The total spin of the ground state of a Heisenberg magnet on a graph of five sites and seven bonds

Site i has spin sᵢ and spin vector Sᵢ (ħ = 1). How large can the total spin of a ground state be, and how much does a larger spin cost?
  (a) H = 2S₁·S₂ + 2S₁·S₃ − S₂·S₃ + 2S₂·S₄ + 2S₂·S₅ + 2S₃·S₄ + 2S₃·S₅, with spin 1 on sites 1, 4 and 5; 3/2 on sites 2 and 3
  (b) H = 2S₁·S₂ + 2S₁·S₃ + S₂·S₃ + 2S₂·S₄ + 2S₂·S₅ + 2S₃·S₄ + 2S₃·S₅, with all spins 1

Bounds are rounded outwards (lower ones down, upper ones up). Percentages come from the rounded numbers as printed.

(a) First take the state with
  S₁ + S₄ + S₅ (spin 3) and S₂ + S₃ (spin 3) coupled to spin 0, with scalar product −12
In a group of sites at its largest spin p, Sᵢ acts as sᵢ/p times the group's spin, and an inner bond gives sᵢsⱼ. This gives ⟨H⟩ = 2·(−2) + 2·(−2) − 9/4 + 2·(−2) + 2·(−2) + 2·(−2) + 2·(−2) = −105/4 = −26.25.

Two groups of sites whose spins add up to p and q have, at total spin S, a scalar product of at least [S(S+1) − p(p+1) − q(q+1)]/2. When a block's field μ equals one of its allowed values of S, S(S+1)/2 − μS is least there. A multiplet of spin 1 or more has a member with Σᵢ Sᵢᶻ ≥ 1. On it, write H as the sum of the left sides in
  −S₂·S₃ ≥ −9/4
  2[(S₂ + S₃)·(S₁ + S₄ + S₅) − (S₁ + S₂ + S₃ + S₄ + S₅)ᶻ] ≥ 2[(2 − 2·12)/2 − 1] = −24
  2Σᵢ Sᵢᶻ ≥ 2
The shared terms add up: −2 + 2 = 0 for S₂ᶻ, S₃ᶻ, S₁ᶻ, S₄ᶻ, S₅ᶻ. So its energy is at least −97/4 = −24.25.

Every ground state therefore has spin 0, and reaching spin 1 costs at least −97/4 + 105/4 = 2. Numerically (uncertified) the two energies are −26.250 and −24.250, so that is all of the true cost.

(b) First take the state with
  S₁ + S₄ + S₅ (spin 3) and S₂ + S₃ (spin 2) coupled to spin 1 up, with scalar product −8 and ⟨S₁ᶻ⟩ = ⟨S₄ᶻ⟩ = ⟨S₅ᶻ⟩ = 2/3, ⟨S₂ᶻ⟩ = ⟨S₃ᶻ⟩ = −1/2
The moments follow from a rule: if spins p and q are coupled to total spin S with Sᶻ = S, the first has the mean z component [S(S+1) + p(p+1) − q(q+1)]/(2S + 2). This gives ⟨H⟩ = 2·(−4/3) + 2·(−4/3) + 1 + 2·(−4/3) + 2·(−4/3) + 2·(−4/3) + 2·(−4/3) = −15.

Over all pairs of a group with total spin S, Σ Sᵢ·Sⱼ = [S(S+1) − Σ sᵢ(sᵢ+1)]/2. A multiplet of spin 2 or more has a member with Σᵢ Sᵢᶻ ≥ 2. On it, write H as the sum of the left sides in
  (2/9)[S₂·(S₁ + S₄ + S₅) − 3(S₁ + S₂ + S₄ + S₅)ᶻ] ≥ (2/9)[(12 − 2 − 12)/2 − 9] = −20/9
  (2/9)[S₃·(S₁ + S₄ + S₅) − 3(S₁ + S₃ + S₄ + S₅)ᶻ] ≥ −20/9
  (13/9)[(S₂ + S₃)·(S₁ + S₄ + S₅) − 2(S₁ + S₂ + S₃ + S₄ + S₅)ᶻ] ≥ (13/9)[(6 − 6 − 12)/2 − 4] = −130/9
  (1/3)[S₁·S₂ + S₁·S₃ + S₂·S₃ − (S₁ + S₂ + S₃)ᶻ] ≥ (1/3)[(2 − 3·2)/2 − 1] = −1
  (1/3)[S₂·S₃ + S₂·S₄ + S₃·S₄ − (S₂ + S₃ + S₄)ᶻ] ≥ −1
  (1/3)[S₂·S₃ + S₂·S₅ + S₃·S₅ − (S₂ + S₃ + S₅)ᶻ] ≥ −1
  (41/9)Σᵢ Sᵢᶻ ≥ 82/9
Here 2/9 + 13/9 + 1/3 = 2 for S₁·S₂, S₂·S₄, S₂·S₅, S₁·S₃, S₃·S₄, S₃·S₅; −(2/9)·3 − (13/9)·2 − 1/3 − 1/3 − 1/3 + 41/9 = 0 for S₂ᶻ, S₃ᶻ; −(2/9)·3 − (2/9)·3 − (13/9)·2 − 1/3 + 41/9 = 0 for S₁ᶻ, S₄ᶻ, S₅ᶻ; 1/3 + 1/3 + 1/3 = 1 for S₂·S₃. So its energy is at least −115/9 ≥ −12.7778.

Every ground state therefore has spin at most 1, and reaching spin 2 costs at least −115/9 + 15 = 20/9 ≥ 2.2222. Numerically the two energies are −15.000 and −11.000, so that is 56% of the true cost.